Entropy of the five-colouring problem on the PtS net

The infinite PtS net has sites A, B, C and D in each cell (x,y,z). The bonds are A–B, A–B(−1,0,0), A–D(0,0,−1), A–D(−1,0,−1), B–C, B–C(0,−1,0), C–D, C–D(0,1,0) and their translates, where a bare letter means cell 0. Each site has one of the colours a, b, c, d, e, and δᵢⱼ is 1 for equal colours and 0 otherwise. The Boltzmann weight has a factor (1 − δᵢⱼ) for each bond. Z sums these weights on a box of N sites with free boundaries. Bound p = lim (ln Z)/N, the entropy per site.

Bounds are rounded outwards (lower ones down, upper ones up), and the gaps between them come from the printed numbers.

Give the states a, b, c, d, e independent probabilities (1/2, 0, 1/2, 0, 0) on A and C; (0, 1/3, 0, 1/3, 1/3) on B and D, which breaks no exclusion. No state has an entropy above p, so p ≥ 0.8958.

Order the sites by z, then y, then x, then letter, and write the weight as a product of one factor W per site, which depends on that site and on a few earlier ones, its shield. Summing over the last site turns its W into a number R(shield), and so on backwards, so each site multiplies Z by between min R and max R. Moving a positive factor from some sites in one W to their translates in another leaves p unchanged, and can make R more even. Each site is numbered 0, and its shield 1, 2, … is the first k of its list, but always includes those before the semicolon, with which it interacts.
A: B(−1,0,0), D(0,0,−1), D(−1,0,−1); C(0,−1,0), D(1,0,−1), C(1,−1,0), D(0,1,−1), D(1,1,−1)
B: A, C(0,−1,0); D(1,0,−1), D(0,0,−1), C(1,−1,0), D(0,1,−1), D(1,1,−1), D(−1,0,0)
C: B; C(0,−1,0), D(0,1,−1), D(−1,0,0), D(1,1,−1), D(−1,1,−1), C(−1,0,0), C(1,−1,0)
D: C, C(0,−1,0); D(−1,0,0), C(1,−1,0), D(−2,0,0), C(2,−1,0), D(0,−1,0), D(1,−1,0)
Shield states are listed up to permuting the colours. States that break an exclusion within the shield cannot occur, and are left out.

With nothing moved, only the sites that interact with site 0 matter.
A: W = (1 − δ₀₁)(1 − δ₀₂)(1 − δ₀₃), so R(aaa) = 4, R(aab) = R(aba) = R(abb) = 3, R(abc) = 2.
B: W = (1 − δ₀₁)(1 − δ₀₂), so R(aa) = 4, R(ab) = 3.
C: W = (1 − δ₀₁), and R = 4 always.
D: W = (1 − δ₀₁)(1 − δ₀₂), so R(aa) = 4, R(ab) = 3.
Hence 2 × 3 × 4 × 3 ≤ e^(4p) ≤ 4 × 4 × 4 × 4, and 1.069 ≤ p ≤ 1.387.

At k = 2, move factors from 1,2 of D to 0,2 of C.
A: W = (1 − δ₀₁)(1 − δ₀₂)(1 − δ₀₃), so R(aaa) = 4, R(aab) = R(aba) = R(abb) = 3, R(abc) = 2.
B: W = (1 − δ₀₁)(1 − δ₀₂), so R(aa) = 4, R(ab) = 3.
C: With the exclusion already obeyed on 1–2, W = (1 − δ₀₁) · (4/3)^δ₀₂, and R = 4/3 + 3 = 13/3 always.
D: W = (1 − δ₀₁)(1 − δ₀₂) · (3/4)^δ₁₂, and R = 4×3/4 = 3 always.
Hence 2 × 3 × 13/3 × 3 ≤ e^(4p) ≤ 4 × 4 × 13/3 × 3, and 1.089 ≤ p ≤ 1.335.

At k = 3, move factors from 1,2 of A to 0,3 of B and 1,2 of D to 0,2 of C.
A: W = (1 − δ₀₁)(1 − δ₀₂)(1 − δ₀₃) · (3/4)^δ₁₂, so R(aaa) = R(aba) = R(abb) = 4×3/4 = 3, R(aab) = 3×3/4 = 9/4, R(abc) = 2.
B: W = (1 − δ₀₁)(1 − δ₀₂) · (4/3)^δ₀₃, so R(aaa) = 4, R(aab) = 4/3 + 3 = 13/3, R(aba) = R(abb) = 3, R(abc) = 4/3 + 2 = 10/3.
C: With the exclusion already obeyed on 1–2, W = (1 − δ₀₁) · (4/3)^δ₀₂, and R = 4/3 + 3 = 13/3 always.
D: W = (1 − δ₀₁)(1 − δ₀₂) · (3/4)^δ₁₂, and R = 4×3/4 = 3 always.
Hence 2 × 3 × 13/3 × 3 ≤ e^(4p) ≤ 3 × 13/3 × 13/3 × 3, and 1.089 ≤ p ≤ 1.283.

At k = 4, move factors from 1,2 of A to 0,3 of B; 1,3 of A to 0,4 of B; 2,3 of A to 0,3 of D; 1,2 of B to 0,4 of A; 2,4 of B to 0,3 of C and 1,2 of D to 0,2 of C.
A: W = (1 − δ₀₁)(1 − δ₀₂)(1 − δ₀₃) · (4/5)^(−δ₀₄ + δ₁₂ + δ₁₃ + δ₂₃), so R(aaaa) = 4×64/125 = 256/125, R(aaab) = 16/25 + 3×64/125 = 272/125, R(aabc) = R(abac) = R(abbc) = 1 + 2×4/5 = 13/5, R(abca) = R(abcb) = R(abcc) = 2, R(abcd) = 5/4 + 1 = 9/4, and otherwise R = 12/5.
B: With the exclusion already obeyed on 1–4, W = (1 − δ₀₁)(1 − δ₀₂) · (5/4)^(δ₀₃ + δ₀₄ − δ₁₂) · (11/10)^δ₂₄, so R(aaab) = 17/5, R(aabb) = 5/4 + 3×4/5 = 73/20, R(aabc) = 18/5, R(abab) = R(abbb) = 33/10, R(abac) = R(abbc) = 5/4 + 2 = 13/4, R(abcb) = 143/40, R(abcc) = 57/16, R(abcd) = 7/2.
C: With the exclusion already obeyed on 1–2, W = (1 − δ₀₁) · (10/11)^δ₀₃ · (4/3)^δ₀₂, so R(abaa) = R(abab) = R(abac) = 4/3 + 3 = 13/3, R(abba) = R(abbb) = R(abbc) = 40/33 + 3 = 139/33, and otherwise R = 140/33.
D: W = (1 − δ₀₁)(1 − δ₀₂) · (5/4)^δ₀₃ · (3/4)^δ₁₂, so R(aaba) = R(aabb) = R(aabc) = 15/16 + 3×3/4 = 51/16, R(abca) = R(abcb) = R(abcc) = R(abcd) = 5/4 + 2 = 13/4, and otherwise R = 3.
Hence 2 × 13/4 × 139/33 × 3 ≤ e^(4p) ≤ 13/5 × 73/20 × 13/3 × 13/4, and 1.102 ≤ p ≤ 1.224.

Next, arbitrary moved factors are optimized for each side separately, the lower one by a local search. The upper bound is then the Markov entropy decomposition, which replaces the entropy per site by that of a site given its shield. Gaps are relative to Δ ≈ 1.17, the midpoint of the best bounds.
k | shield states | p ≥ | p ≤ | gap/Δ | time
1 | 10 | 1.069 | 1.387 | 27% | 0.2 s
2 | 10 | 1.089 | 1.335 | 21% | 0.2 s
3 | 18 | 1.089 | 1.283 | 17% | 0.2 s
4 | 50 | 1.131 | 1.205 | 6.3% | 0.3 s
5 | 178 | 1.146 | 1.199 | 4.5% | 0.8 s
6 | 704 | 1.155 | 1.193 | 3.2% | 3 s
7 | 2,664 | 1.157 | 1.189 | 2.7% | 1 s
8 | 11,509 | 1.158 | 1.183 | 2.1% | 8 s

The Bethe approximation, 1.1632, is not excluded by the bounds. At k = 5, the upper bound is 1.387 with nothing moved, no better with one-site factors, 1.214 with pairs, 1.201 with triples and 1.199 with four-site factors, as with all factors.